A one-dimensional mixture of four Bose gases and one Fermi gas with contact repulsion

Spinless particles fill an infinite line, with ħ = 1, total density 1 and pair potentials λc δ(x − x′). We bound the ground-state energy per particle, E, at λ = 0.05, 0.2, 0.5 and 2.

Species | Density | Mass | c with A | c with B | c with C | c with D | c with E
A (boson) | 0.4 | 1 | 3 | 1 | 3 | 2 | 0
B (boson) | 0.1 | 1 | 1 | 2 | 2 | 2 | 0
C (boson) | 0.1 | 1 | 3 | 2 | 5 | 3 | 5
D (boson) | 0.2 | 1 | 2 | 2 | 3 | 4 | 5
E (fermion) | 0.2 | 1 | 0 | 0 | 5 | 5 | –

Bounds on E and e(γ) are rounded outwards (lower ones down, upper ones up). Gaps come from the printed numbers.

A Lieb–Liniger gas of density n, inverse mass μ and coupling g has the energy density μn³e(γ)/2, with γ = g/(μn). Here e rises from γ at weak coupling to π²/3, and is enclosed from its integral equation, at the unrounded γ. The lowest state of any symmetry is bosonic, so this is a lower bound for any set of species that share μ and g. Split H into such pieces, where the μ's of those that hold a species add to at most its 1/mass, and the g's of those that hold a pair to at most its λc. The pieces' energies add to a lower bound. Like fermions never meet, so their coupling counts as ∞.

λ | Piece | n | μ | g | γ | e(γ) ≥ | Energy
0.05 | ABCD | 0.8 | 0.36 | 0.05 | 0.174 | 0.14485 | 0.01335
0.05 | ACD | 0.7 | 0.31 | 0.05 | 0.230 | 0.18689 | 0.00994
0.05 | CDE | 0.5 | 0.065 | 0.05 | 1.54 | 0.87784 | 0.00357
0.05 | AC | 0.5 | 0.237 | 0.0496 | 0.419 | 0.31488 | 0.00466
0.05 | BD | 0.3 | 0.245 | 0.034 | 0.463 | 0.34278 | 0.00113
0.05 | CE | 0.3 | 0.026 | 0.0504 | 6.46 | 1.9785 | 0.00069
0.05 | DE | 0.4 | 0.0176 | 0.016 | 2.27 | 1.1412 | 0.00064
0.05 | A | 0.4 | 0.093 | 0.0004 | 0.0108 | 0.010286 | 0.00003
0.05 | B | 0.1 | 0.395 | 0.016 | 0.405 | 0.30618 | 0.00006
0.05 | E | 0.2 | 0.8914 | ∞ | ∞ | 3.2898 | 0.01173
So E ≥ 0.0458. Unused coupling: AC 0.0004, BC 0.05, BD 0.016, CE 0.1496, DE 0.184.
0.2 | ABCD | 0.8 | 0.36 | 0.2 | 0.694 | 0.4796 | 0.04420
0.2 | ACD | 0.7 | 0.29 | 0.195 | 0.961 | 0.6197 | 0.03082
0.2 | CDE | 0.5 | 0.14 | 0.205 | 2.93 | 1.333 | 0.01166
0.2 | AC | 0.5 | 0.16 | 0.15 | 1.88 | 1.006 | 0.01006
0.2 | AD | 0.6 | 0.017 | 0.005 | 0.490 | 0.3599 | 0.00066
0.2 | CE | 0.3 | 0.04 | 0.248 | 20.7 | 2.739 | 0.00148
0.2 | DE | 0.4 | 0.183 | 0.195 | 2.66 | 1.259 | 0.00737
0.2 | A | 0.4 | 0.173 | 0.05 | 0.723 | 0.4952 | 0.00274
0.2 | B | 0.1 | 0.64 | 0.2 | 3.13 | 1.384 | 0.00044
0.2 | C | 0.1 | 0.01 | 0.002 | 2.00 | 1.050 | 0.00001
0.2 | E | 0.2 | 0.637 | ∞ | ∞ | 3.289 | 0.00838
So E ≥ 0.1178. Unused coupling: AC 0.055, BC 0.2, BD 0.2, CE 0.547, DE 0.6.
0.5 | ABCD | 0.8 | 0.36 | 0.5 | 1.74 | 0.9548 | 0.0880
0.5 | ACD | 0.7 | 0.31 | 0.5 | 2.30 | 1.151 | 0.0612
0.5 | CDE | 0.5 | 0.15 | 0.5 | 6.67 | 2.003 | 0.0188
0.5 | AC | 0.5 | 0.18 | 0.36 | 4.00 | 1.584 | 0.0178
0.5 | DE | 0.4 | 0.18 | 0.5 | 6.94 | 2.036 | 0.0117
0.5 | A | 0.4 | 0.15 | 0.14 | 2.33 | 1.160 | 0.0056
0.5 | B | 0.1 | 0.64 | 0.5 | 7.81 | 2.128 | 0.0007
0.5 | E | 0.2 | 0.67 | ∞ | ∞ | 3.289 | 0.0088
So E ≥ 0.212. Unused coupling: AC 0.14, BC 0.5, BD 0.5, CC 0.64, CE 2, DE 1.5.
2 | ABCD | 0.8 | 0.51 | 2 | 4.90 | 1.752 | 0.2287
2 | ACD | 0.7 | 0.35 | 2 | 8.16 | 2.161 | 0.1297
2 | CDE | 0.5 | 0.073 | 2 | 54.8 | 3.062 | 0.0140
2 | AC | 0.5 | 0.067 | 1.2 | 35.8 | 2.952 | 0.0124
2 | DE | 0.4 | 0.067 | 2 | 74.6 | 3.120 | 0.0067
2 | A | 0.4 | 0.073 | 0.8 | 27.4 | 2.859 | 0.0067
2 | B | 0.1 | 0.49 | 2 | 40.8 | 2.990 | 0.0007
2 | E | 0.2 | 0.86 | ∞ | ∞ | 3.289 | 0.0113
So E ≥ 0.410. Unused coupling: AC 0.8, BC 2, BD 2, CC 2.8, CE 8, DE 6.

From above, a group of species shares one Lieb–Liniger wavefunction, with μ averaged over its particles and g over its pairs. Groups that overlap are independent, and add the mean field λc n n′ for each two of their species. Separate domains divide the line; n is then the density inside one, and its energy is weighted by its share.

λ | Group | Domain (share) | n | μ | g | γ | e(γ) ≤ | Energy
0.05 | ABCD | 1 (1) | 0.8 | 1 | 0.12421875 | 0.155 | 0.1309 | 0.03351
0.05 | E | 1 (1) | 0.2 | 1 | ∞ | ∞ | 3.290 | 0.01316
Mean field adds 0.01500, so E ≤ 0.0617.
0.2 | A | 1 (0.65) | 8/13 | 1 | 0.6 | 0.975 | 0.6269 | 0.04748
0.2 | B | 1 (0.65) | 2/13 | 1 | 0.4 | 2.60 | 1.242 | 0.00147
0.2 | E | 1 (0.65) | 4/13 | 1 | ∞ | ∞ | 3.290 | 0.03115
0.2 | CD | 2 (0.35) | 6/7 | 1 | 11/15 | 0.856 | 0.5664 | 0.06242
Mean field adds 0.01231, so E ≤ 0.1549.
0.5 | A | 1 (0.62) | 20/31 | 1 | 1.5 | 2.33 | 1.158 | 0.0964
0.5 | B | 1 (0.62) | 5/31 | 1 | 1 | 6.20 | 1.946 | 0.0025
0.5 | E | 1 (0.62) | 10/31 | 1 | ∞ | ∞ | 3.290 | 0.0342
0.5 | CD | 2 (0.38) | 15/19 | 1 | 11/6 | 2.32 | 1.158 | 0.1083
Mean field adds 0.0323, so E ≤ 0.274.
2 | AB | 1 (0.62) | 25/31 | 1 | 4.64 | 5.75 | 1.885 | 0.3065
2 | E | 1 (0.62) | 10/31 | 1 | ∞ | ∞ | 3.290 | 0.0342
2 | CD | 2 (0.38) | 15/19 | 1 | 22/3 | 9.29 | 2.258 | 0.2111
So E ≤ 0.552.

Method | λ = 0.05 | λ = 0.2 | λ = 0.5 | λ = 2
E ≥, pieces of one species (0.05 s per λ) | 0.0258 | 0.0490 | 0.073 | 0.110
E ≥, pieces of up to two species (0.2 s) | 0.0373 | 0.0923 | 0.161 | 0.279
E ≥, pieces of up to three species (0.2 s) | 0.0448 | 0.1152 | 0.204 | 0.379
E ≥, pieces of up to four species (0.3 s) | 0.0458 | 0.1178 | 0.212 | 0.410
E ≥, pieces of up to five species (0.3 s) | 0.0458 | 0.1178 | 0.212 | 0.410
E ≤, all independent | 0.0629 | 0.1971 | 0.444 | 1.591
E ≤, one group | 1.6450 | 1.6450 | 1.645 | 1.645
E ≤, all apart | 0.1449 | 0.3388 | 0.580 | 1.084
E ≤, best grouping | 0.0617 | 0.1549 | 0.274 | 0.552
best gap/upper bound | 26% | 24% | 23% | 26%